The saturation field of the spin-(1, ½, ½) Heisenberg strip of corner-sharing triangles with pendant spins

Each cell n ∈ ℤ has spins aₙ, bₙ and cₙ of lengths 1, ½ and ½ (ħ = 1), and

H = H₀ − h Sᶻ_total, with H₀ = Σₙ [aₙ·bₙ + bₙ·aₙ₊₁ + aₙ·aₙ₊₁ + 0.25 bₙ·cₙ].

Bracket h_sat, the least h at which the polarized state is a ground state.

Upper bounds are rounded up, after adding a tiny safety margin.

The polarized state has ⟨H₀⟩ = 2 × 1/2 + 1 + 0.25 × 1/4 = 2.0625 per cell. A magnon (one spin lowered by a step) of momentum k costs an eigenvalue of h + T, where the Hermitian matrix T has

T_aa = −3 + 2 cos k, T_bb = −2.125, T_cc = −0.125, T_ab = 0.5√2 (1 + e^(−ik)), T_ac = 0, T_bc = 0.125.

With u = cos k, det(h + T) = h³ + 2uh² − 5.25h² − 5.5uh + 6h + 0.625u − 0.625. This is h(h² − 3.25h + 0.5) at k = 0 and (h − 5)(h² − 2.25h + 0.25) at k = π. Over all k, the largest root in h occurs at k = π. Below it a magnon lowers the energy, so h_sat ≥ h₁ = 5, where det(h + T) = 23.125(u + 1).

For each spin let ν = s − Sᶻ and β = S⁺/√(2s). Then, summing the quadratic form over sites, H = const + β†(h + T)β + V, with

V = Σₙ [ν(aₙ)ν(bₙ) + ν(bₙ)ν(aₙ₊₁) + ν(aₙ)ν(aₙ₊₁) + 0.25 ν(bₙ)ν(cₙ) + (h − 3) ν(aₙ)(ν(aₙ) − 1)/2].

Every part is nonnegative at h₁, so h_sat = h₁ exactly.

For comparison, H is the sum of the translates of

K = a₁·b₁ + b₁·a₂ + a₁·a₂ + (1/4) b₁·c₁ − h[(1/2) (aᶻ₁ + aᶻ₂) + bᶻ₁ + cᶻ₁],

whose polarized state lies below all its states with 1, 2, 3 and 4 magnons beyond h ≈ 5.00000, 4.000, 2.510 and 1.571 respectively (no larger number needs more than the highest of these), so h_sat ≤ 5.00001.

With coupling g on bₙ·cₙ, the cluster a₁…c₂ confirms each h₁ as h_sat to 0.00001:

g | h₁ | reached at
each of −0.25, 0.125, 0.375, 0.5, 0.75 and 1 | 5 | k = π